Density-matrix bounds for CCl⁺ as its bond stretches, (10e, 8o)

The bond length is set to r = 1.3, 1.54, 1.8, 2.2, 2.6, 3.1 and 3.9 Å. At each point H is the Coulomb Hamiltonian of 10 electrons in the 8 natural orbitals of a ¹A₁ CASSCF/cc-pVDZ solution, with 6 inner orbitals (4 a₁, 1 b₁, 1 b₂) kept full. This finite model is defined by its integrals in double precision, and its lower bounds say nothing about the continuum.

Orbitals at 1.54 Å (C2v labels; main atomic weights):
1 (a₁): Cl 3sσ
2 (a₁): σ; Cl 3p 60%, C 2s 19%
3 (b₁), 4 (b₂): π; Cl 3p 80%, C 2p 19%
5 (a₁): σ on C; C 2s 64%, C 2p 32%
6 (b₁), 7 (b₂): π*; C 2p 78%, Cl 3p 19%
8 (a₁): σ*; C 2p 38%, Cl 3p 33%

E(r) is H's lowest singlet eigenvalue, in millihartree (mEh) from −496.902 hartree. The correlation energy will mean its depth below the restricted Hartree–Fock solution of H that is reached from Φ, the closed-shell determinant of these orbitals with most weight in that state. How do the lower bounds hold up along this path, and do MP2 or coupled cluster fall below them?

Energy bounds are rounded outwards (lower ones down, upper ones up), and MP2, CCSD and CCSD(T) energies towards E. The bounds' gaps, and the percentages that follow, come from the printed numbers.

⟨H⟩ is linear in the one- and two-electron density matrices (the moments), so its minimum under conditions that every state obeys is a lower bound, here certified in interval arithmetic. The minimizing moments are called the optimum. With annihilators a, occupations n = a†a and their total N, ⟨B†B⟩ ≥ 0 for any linear combination B of monomials aa (D), a†a† (Q) or a†a (G). For aaa (T1) or a†aa (T2), the three-electron terms cancel in ⟨B†B + BB†⟩ ≥ 0. The moments are spin-invariant, and obey the sum rules ⟨X(N − 10)⟩ = ⟨XS_z⟩ = 0 for X = 1 or a†a.

Full CI gives the trial state Ψ (¹A₁), which is numerically exact, so the gaps below are the lower bounds' own slack.
r | natural occupations | weight of Φ | correlation energy | E ≤
1.3 Å | 2.00 1.98 1.98 1.97 1.97 0.05 0.05 0.02 | 0.94 | 88.7 | −7.952
1.54 Å | 2.00 1.97 1.96 1.96 1.95 0.07 0.07 0.03 | 0.92 | 101 | −105.236
1.8 Å | 2.00 1.96 1.94 1.94 1.92 0.09 0.09 0.06 | 0.89 | 119 | −76.837
2.2 Å | 2.00 1.94 1.89 1.89 1.87 0.15 0.15 0.13 | 0.80 | 143 | 2.72
2.6 Å | 2.00 1.92 1.83 1.79 1.79 0.24 0.24 0.18 | 0.63 | 157 | 59.23
3.1 Å | 2.00 1.92 1.90 1.60 1.60 0.43 0.43 0.13 | 0.24 | 193 | 91.05
3.9 Å | 2.00 2.00 2.00 1.91 1.02 0.98 0.05 0.05 | 0.48 | 256 | 103.0

Lower bounds, with each gap as a share of the correlation energy:
r | DQ | DQG | DQG+T1 | DQG+T1+T2
1.3 Å | −400 (442%) | −16.97 (10%) | −13.68 (6.5%) | −8.310 (0.40%)
1.54 Å | −597 (487%) | −114.50 (9.2%) | −111.31 (6.0%) | −105.872 (0.63%)
1.8 Å | −706 (529%) | −88.41 (9.7%) | −84.51 (6.4%) | −78.143 (1.1%)
2.2 Å | −827 (580%) | −16.12 (13%) | −11.58 (10%) | −1.96 (3.3%)
2.6 Å | −890 (605%) | 31.7 (18%) | 35.5 (15%) | 47.60 (7.4%)
3.1 Å | −939 (534%) | 61.1 (16%) | 63.3 (14%) | 73.60 (9.0%)
3.9 Å | −1048 (450%) | 70.6 (13%) | 73.3 (12%) | 80.7 (8.7%)
mean seconds | 0.05 | 0.1 | 0.2 | 1.4

Next is the DQG optimum, uncertified. An eigenvalue is the least value of a condition's mean square over B with coefficients of norm 1 (– if above −10⁻⁵). At 2.6 Å, 3.1 Å and 3.9 Å another singlet is so close that the optimum may resemble a mixture of states.
r | DQG gap | largest difference from Ψ's occupations | T1 eigenvalue | T2 eigenvalue | gap closed by T1
1.3 Å | 9.018 | 0.010 | −0.0049 | −0.011 | 36%
1.54 Å | 9.264 | 0.014 | −0.0087 | −0.012 | 34%
1.8 Å | 11.573 | 0.024 | −0.015 | −0.017 | 34%
2.2 Å | 18.84 | 0.052 | −0.025 | −0.028 | 24%
2.6 Å | 27.53 | 0.086 | −0.032 | −0.034 | 14%
3.1 Å | 29.95 | 0.22 | −0.029 | −0.038 | 7.3%
3.9 Å | 32.4 | 0.61 | −0.024 | −0.038 | 8.3%

At 1.54 Å, Ψ has the leading weights |22222000⟩ 0.920, |22112110⟩ 0.013, |22220200⟩ 0.0097 (digits are occupations of that point's natural orbitals, in order). The DQG optimum violates T1, for example on orbitals 2 [σ], 5 [σ on C] and 6, 7 [π*]. Take B₁ = a₇↑a₆↑a₂↓ and B₂ = a₇↑a₆↑a₅↓ (braces are anticommutators).
rounded mean of | Ψ | DQG
{B₁†, B₁} = n₂↓n₆↑n₇↑ + (1−n₂↓)(1−n₆↑)(1−n₇↑) = 1 − n₂↓ − n₆↑ − n₇↑ + n₂↓n₆↑ + n₂↓n₇↑ + n₆↑n₇↑ | 0.010 | 0.015
{B₂†, B₂} = n₅↓n₆↑n₇↑ + (1−n₅↓)(1−n₆↑)(1−n₇↑) | 0.006 | 0.000
{B₁†, B₂} = [n₆↑n₇↑ − (1−n₆↑)(1−n₇↑)]a†₂↓a₅↓ = −(1 − n₆↑ − n₇↑)a†₂↓a₅↓ | 0.003 | 0.008
In the last column B₂ has a mean square of about zero, which by Cauchy–Schwarz leaves no room for such a cross term. For B = B₁ − 2B₂, ⟨B†B + BB†⟩ = 0.015 + 4×0.000 − 4×0.008 = −0.017, against 0.022 in Ψ. Alone, this 2×2 block gives E ≥ −114.20, closing 3.2% of the gap.

That optimum also violates T2, for example on orbitals 3, 4 [π] and 6, 7 [π*]. Take B₁ = a†₄↓a₇↑a₃↑ and B₂ = a†₇↓a₇↑a₆↑.
rounded mean of | Ψ | DQG
{B₁†, B₁} = n₃↑(1−n₄↓)n₇↑ + (1−n₃↑)n₄↓(1−n₇↑) = n₄↓ − n₃↑n₄↓ + n₃↑n₇↑ − n₄↓n₇↑ | 0.0204 | 0.0281
{B₂†, B₂} = n₆↑n₇↑(1−n₇↓) + (1−n₆↑)(1−n₇↑)n₇↓ | 0.0104 | 0.0055
{B₁†, B₂} = [n₇↑ + (1−n₇↑)]a†₃↑a†₇↓a₆↑a₄↓ = a†₃↑a†₇↓a₆↑a₄↓ | −0.0133 | −0.0146
In the last column the cross term's size exceeds the Cauchy–Schwarz limit √(0.0281×0.0055) = 0.0124. For B = B₁ + 2B₂, ⟨B†B + BB†⟩ = 0.0281 + 4×0.0055 − 4×0.0146 = −0.0083, against 0.0088 in Ψ. Alone, this 2×2 block gives E ≥ −114.48, closing 0.2% of the gap.

At 3.9 Å, where the DQG gap is largest in mEh, Ψ has the leading weights |22222000⟩ 0.484, |22220200⟩ 0.467, |22202002⟩ 0.012. The DQG optimum violates T1, for example on orbitals 2 [Cl 3pπ], 4 [C 2sσ] and 8 [C 2pπ]. For B = a₈↑a₄↑a₂↑, {B†, B} = n₂↑n₄↑n₈↑ + (1−n₂↑)(1−n₄↑)(1−n₈↑) = 1 − n₂↑ − n₄↑ − n₈↑ + n₂↑n₄↑ + n₂↑n₈↑ + n₄↑n₈↑ has the rounded mean 0.000 in Ψ, but −0.016 in that optimum. Alone, this inequality gains next to nothing.

That optimum also violates T2, for example on orbitals 2 [Cl 3pπ] and 8 [C 2pπ]. For B = a†₈↓a₈↑a₂↑, {B†, B} = n₂↑n₈↑(1−n₈↓) + (1−n₂↑)(1−n₈↑)n₈↓ = n₈↓ + n₂↑n₈↑ − n₂↑n₈↓ − n₈↑n₈↓ has the rounded mean 0.000 in Ψ, but −0.021 in that optimum. Alone, this inequality gains next to nothing.

MP2, CCSD (iterated from the CISD amplitudes) and CCSD(T) are floating-point values for the same H, on the restricted Hartree–Fock solution that Φ relaxes to. A ? means that the printed bounds do not decide. Unmarked values lie above E.
r | HOMO–LUMO gap (hartree) | MP2 | CCSD | CCSD(T)
1.3 Å | 0.66 | 3.0 | −5.3 | −7.43
1.54 Å | 0.62 | −87.6 | −98.9 | −104.65
1.8 Å | 0.54 | −48.3 | −64.7 | −75.71
2.2 Å | 0.45 | 67.4 | 23.3 | 9.7
2.6 Å | 0.37 | 144.0 | 80.6 | 76.8
3.1 Å | 0.26 | 182.9 | 107.4 | 107.1
3.9 Å | 0.14 | 157.5 | 103.0 ? | 101.8 ?
None of the values shown falls below a lower bound.

One point's lower bound and another's upper bound enclose E(3.9 Å) − E(1.54 Å), which the trial energies put at 208.236.
conditions | at least | at most | width over that
DQG | 70.6 − (−105.236) = 175.836 | 103.0 − (−114.50) = 217.5 | 20%
DQG+T1 | 73.3 − (−105.236) = 178.536 | 103.0 − (−111.31) = 214.31 | 17%
DQG+T1+T2 | 80.7 − (−105.236) = 185.936 | 103.0 − (−105.872) = 208.872 | 11%
DQG proves that 1.54 Å is the lowest of these points in this orbital space, whereas DQ cannot rule out 1.3 Å, 1.8 Å, 2.2 Å, 2.6 Å, 3.1 Å or 3.9 Å.